Density-matrix bounds for ClPO as the P–O bond stretches, (6e, 6o)

The model geometry is Cs, with these bond lengths in Å: P–O 1.48; P–Cl 2.08. Angle: Cl–P–O 110°. From there P–O is set to r = 1.3, 1.48, 1.8, 2.1, 2.5, 3 and 3.7 Å, the pieces moving rigidly. At each point H is the Coulomb Hamiltonian of 6 electrons in the 6 natural orbitals of a ¹A′ CASSCF/cc-pVDZ solution, with 17 inner orbitals (14 a′, 3 a″) kept full. This finite model is defined by its integrals in double precision, and its lower bounds say nothing about the continuum.

Orbitals at 1.48 Å (Cs labels; main atomic weights; outer means beyond the valence shells):
1 (a′): σ(P–Cl); Cl 3p 69%, P 3p 22%
2 (a′): σ(P–O); O 2p 73%, P 3p 16%
3 (a″): π(P–O); O 2p 70%, P 3p 27%
4 (a″): π*(P–O); P 3p 59%, O 2p 28%, non-valence 10%
5 (a′): σ*(P–O, P–Cl); P 3p 40%, O 2p 15%, P 3s 13%, non-valence 13%
6 (a′): partly outer

E(r) is H's lowest singlet eigenvalue, in millihartree (mEh) from −875.115 hartree. The correlation energy will mean its depth below the restricted Hartree–Fock solution of H that is reached from Φ, the closed-shell determinant of these orbitals with most weight in that state. How do the lower bounds hold up along this path, and do MP2 or coupled cluster fall below them?

Energy bounds are rounded outwards (lower ones down, upper ones up), and MP2, CCSD and CCSD(T) energies towards E. The bounds' gaps, and the percentages that follow, come from the printed numbers.

⟨H⟩ is linear in the one- and two-electron density matrices (the moments), so its minimum under conditions that every state obeys is a lower bound, here certified in interval arithmetic. The minimizing moments are called the optimum. With annihilators a, occupations n = a†a and their total N, ⟨B†B⟩ ≥ 0 for any linear combination B of monomials aa (D), a†a† (Q) or a†a (G). For aaa (T1) or a†aa (T2), the three-electron terms cancel in ⟨B†B + BB†⟩ ≥ 0. The moments are spin-invariant, and obey the sum rules ⟨X(N − 6)⟩ = ⟨XS_z⟩ = 0 for X = 1 or a†a.

Full CI gives the trial state Ψ (¹A′), which is numerically exact, so the gaps below are the lower bounds' own slack.
r | natural occupations | weight of Φ | correlation energy | E ≤
1.3 Å | 1.99 1.97 1.96 0.04 0.03 0.01 | 0.96 | 69.7 | −27.205
1.48 Å | 1.98 1.97 1.94 0.06 0.03 0.01 | 0.95 | 83.5 | −84.224
1.8 Å | 1.98 1.94 1.81 0.18 0.06 0.02 | 0.87 | 131 | −36.412
2.1 Å | 1.97 1.86 1.60 0.40 0.14 0.02 | 0.74 | 183 | 23.725
2.5 Å | 1.97 1.60 1.27 0.73 0.40 0.03 | 0.49 | 210 | 65.331
3 Å | 1.97 1.28 1.07 0.93 0.72 0.03 | 0.29 | 204 | 77.150
3.7 Å | 1.97 1.09 1.02 0.98 0.91 0.03 | 0.21 | 205 | 79.608

Lower bounds, with each gap as a share of the correlation energy:
r | DQ | DQG | DQG+T1 | DQG+T1+T2
1.3 Å | −191.1 (235%) | −29.197 (2.9%) | −28.188 (1.4%) | −27.357 (0.22%)
1.48 Å | −279.9 (234%) | −87.12 (3.5%) | −85.580 (1.6%) | −84.449 (0.27%)
1.8 Å | −381 (263%) | −43.28 (5.2%) | −39.66 (2.5%) | −37.266 (0.65%)
2.1 Å | −474 (272%) | 12.88 (5.9%) | 19.18 (2.5%) | 22.015 (0.93%)
2.5 Å | −585 (310%) | 57.32 (3.8%) | 62.34 (1.4%) | 63.898 (0.68%)
3 Å | −682 (372%) | 73.18 (1.9%) | 76.615 (0.26%) | 76.846 (0.15%)
3.7 Å | −764 (412%) | 78.440 (0.57%) | 79.528 (0.039%) | 79.592 (0.0078%)
mean seconds | 0.02 | 0.04 | 0.08 | 0.4

Next is the DQG optimum, uncertified. An eigenvalue is the least value of a condition's mean square over B with coefficients of norm 1 (– if above −10⁻⁵).
r | DQG gap | largest difference from Ψ's occupations | T1 eigenvalue | T2 eigenvalue | gap closed by T1
1.3 Å | 1.992 | 0.0029 | −0.0025 | −0.0037 | 51%
1.48 Å | 2.896 | 0.0055 | −0.0036 | −0.0049 | 53%
1.8 Å | 6.868 | 0.014 | −0.0088 | −0.015 | 53%
2.1 Å | 10.845 | 0.018 | −0.022 | −0.035 | 58%
2.5 Å | 8.011 | 0.015 | −0.033 | −0.054 | 63%
3 Å | 3.97 | 0.053 | −0.056 | −0.095 | 87%
3.7 Å | 1.168 | 0.033 | −0.059 | −0.10 | 93%

At 1.48 Å, Ψ has the leading weights |222000⟩ 0.946, |220200⟩ 0.024, |211110⟩ 0.013 (digits are occupations of that point's natural orbitals, in order). The DQG optimum violates T1, for example on orbitals 1 [σ(P–Cl)], 5 [σ*(P–O, P–Cl)] and 6 [partly outer]. For B = a₆↑a₅↑a₁↓ (braces are anticommutators), {B†, B} = n₁↓n₅↑n₆↑ + (1−n₁↓)(1−n₅↑)(1−n₆↑) = 1 − n₁↓ − n₅↑ − n₆↑ + n₁↓n₅↑ + n₁↓n₆↑ + n₅↑n₆↑ has the mean 0.0002 in Ψ, but −0.0005 in that optimum. Alone, this inequality gives E ≥ −87.09, closing 1.0% of the gap.

That optimum also violates T2, for example on orbitals 3 [π(P–O)], 4 [π*(P–O)] and 5 [σ*(P–O, P–Cl)]. For B = a†₅↓a₄↑a₃↑, {B†, B} = n₃↑n₄↑(1−n₅↓) + (1−n₃↑)(1−n₄↑)n₅↓ = n₅↓ + n₃↑n₄↑ − n₃↑n₅↓ − n₄↑n₅↓ has the mean 0.0004 in Ψ, but −0.0005 in that optimum. Alone, this inequality gives E ≥ −87.10, closing 0.7% of the gap.

At 2.1 Å, where the DQG gap is largest in mEh, Ψ has the leading weights |222000⟩ 0.739, |220200⟩ 0.160, |211110⟩ 0.038. The DQG optimum violates T2, for example on orbitals 2 [σ(P–O)], 3 [π(P–O)], 4 [π*(P–O)] and 5 [σ*(P–O)]. Take B₁ = a†₅↓a₄↑a₃↑ and B₂ = a†₃↓a₃↑a₂↑.
rounded mean of | Ψ | DQG
{B₁†, B₁} = n₃↑n₄↑(1−n₅↓) + (1−n₃↑)(1−n₄↑)n₅↓ = n₅↓ + n₃↑n₄↑ − n₃↑n₅↓ − n₄↑n₅↓ | 0.001 | 0.001
{B₂†, B₂} = n₂↑n₃↑(1−n₃↓) + (1−n₂↑)(1−n₃↑)n₃↓ | 0.002 | −0.002
{B₁†, B₂} = −[n₃↑ + (1−n₃↑)]a†₃↓a†₄↑a₅↓a₂↑ = −a†₃↓a†₄↑a₅↓a₂↑ | −0.001 | −0.010
The last column's −0.002 for B₂ is already impossible, and the cross term makes it worse. For B = B₁ + B₂, ⟨B†B + BB†⟩ = 0.001 − 0.002 − 2×0.010 = −0.021, against 0.001 in Ψ. Alone, this 2×2 block gives E ≥ 13.99, closing 10% of the gap.

That optimum also violates T1, for example on orbitals 2 [σ(P–O)], 3 [π(P–O)], 4 [π*(P–O)] and 5 [σ*(P–O)]. Take B₁ = a₅↑a₂↓a₂↑ and B₂ = a₄↓a₃↑a₂↑.
rounded mean of | Ψ | DQG
{B₁†, B₁} = n₂↑n₂↓n₅↑ + (1−n₂↑)(1−n₂↓)(1−n₅↑) = 1 − n₂↑ − n₂↓ − n₅↑ + n₂↑n₂↓ + n₂↑n₅↑ + n₂↓n₅↑ | 0.002 | 0.000
{B₂†, B₂} = n₂↑n₃↑n₄↓ + (1−n₂↑)(1−n₃↑)(1−n₄↓) | 0.002 | −0.002
{B₁†, B₂} = [n₂↑ + (1−n₂↑)]a†₂↓a†₅↑a₄↓a₃↑ = a†₂↓a†₅↑a₄↓a₃↑ | 0.001 | 0.010
The last column's −0.002 for B₂ is already impossible, and the cross term makes it worse. For B = B₁ − B₂, ⟨B†B + BB†⟩ = 0.000 − 0.002 − 2×0.010 = −0.022, against 0.002 in Ψ. Alone, this 2×2 block gives E ≥ 13.94, closing 9.8% of the gap.

At 3.7 Å, Ψ has the leading weights |211110⟩ 0.241, |222000⟩ 0.214, |220200⟩ 0.205. The DQG optimum violates T1, for example on orbitals 2 [σ(P–O)], 3 [π(P–O)], 4 [π*(P–O)] and 5 [σ*(P–O)]. Take B₁ = a₄↑a₂↓a₂↑ and B₂ = a₅↑a₃↓a₂↑.
rounded mean of | Ψ | DQG
{B₁†, B₁} = n₂↑n₂↓n₄↑ + (1−n₂↑)(1−n₂↓)(1−n₄↑) = 1 − n₂↑ − n₂↓ − n₄↑ + n₂↑n₂↓ + n₂↑n₄↑ + n₂↓n₄↑ | 0.376 | 0.494
{B₂†, B₂} = n₂↑n₃↓n₅↑ + (1−n₂↑)(1−n₃↓)(1−n₅↑) | 0.163 | 0.022
{B₁†, B₂} = [n₂↑ + (1−n₂↑)]a†₂↓a†₄↑a₅↑a₃↓ = a†₂↓a†₄↑a₅↑a₃↓ | 0.247 | 0.180
In the last column the cross term's size exceeds the Cauchy–Schwarz limit √(0.494×0.022) = 0.104. For B = B₁ − 2B₂, ⟨B†B + BB†⟩ = 0.494 + 4×0.022 − 4×0.180 = −0.138, against 0.040 in Ψ. Alone, this 2×2 block, the better of two tried, gives E ≥ 78.524, closing 7.2% of the gap.

MP2, CCSD (iterated from the CISD amplitudes) and CCSD(T) are floating-point values for the same H, on the restricted Hartree–Fock solution that Φ relaxes to. A value below a lower bound is marked with the first rung that shows it. A – means that the method was not run, the reference being too poor, or did not converge. Unmarked values lie above E.
r | HOMO–LUMO gap (hartree) | MP2 | CCSD | CCSD(T)
1.3 Å | 0.85 | −15.5 | −26.69 | −26.97
1.48 Å | 0.76 | −69.3 | −83.53 | −83.85
1.8 Å | 0.47 | −18.4 | −33.3 | −34.64
2.1 Å | 0.37 | 116.3 | 36.7 | −0.1 < DQG
2.5 Å | 0.31 | 257.0 | – | –
3 Å | 0.31 | 271.1 | – | –
3.7 Å | 0.30 | 274.0 | – | –
CCSD(T) is below this H's exact energy at 2.1 Å, by at least 22.015 − (−0.1) = 22.115 mEh (12% of the correlation energy).

One point's lower bound and another's upper bound enclose E(3.7 Å) − E(1.48 Å), which the trial energies put at 163.832.
conditions | at least | at most | width over that
DQG | 78.440 − (−84.224) = 162.664 | 79.608 − (−87.12) = 166.728 | 2.5%
DQG+T1 | 79.528 − (−84.224) = 163.752 | 79.608 − (−85.580) = 165.188 | 0.88%
DQG+T1+T2 | 79.592 − (−84.224) = 163.816 | 79.608 − (−84.449) = 164.057 | 0.15%
DQG proves that 1.48 Å is the lowest of these points in this orbital space, whereas DQ cannot rule out 1.3 Å, 1.8 Å, 2.1 Å, 2.5 Å, 3 Å or 3.7 Å.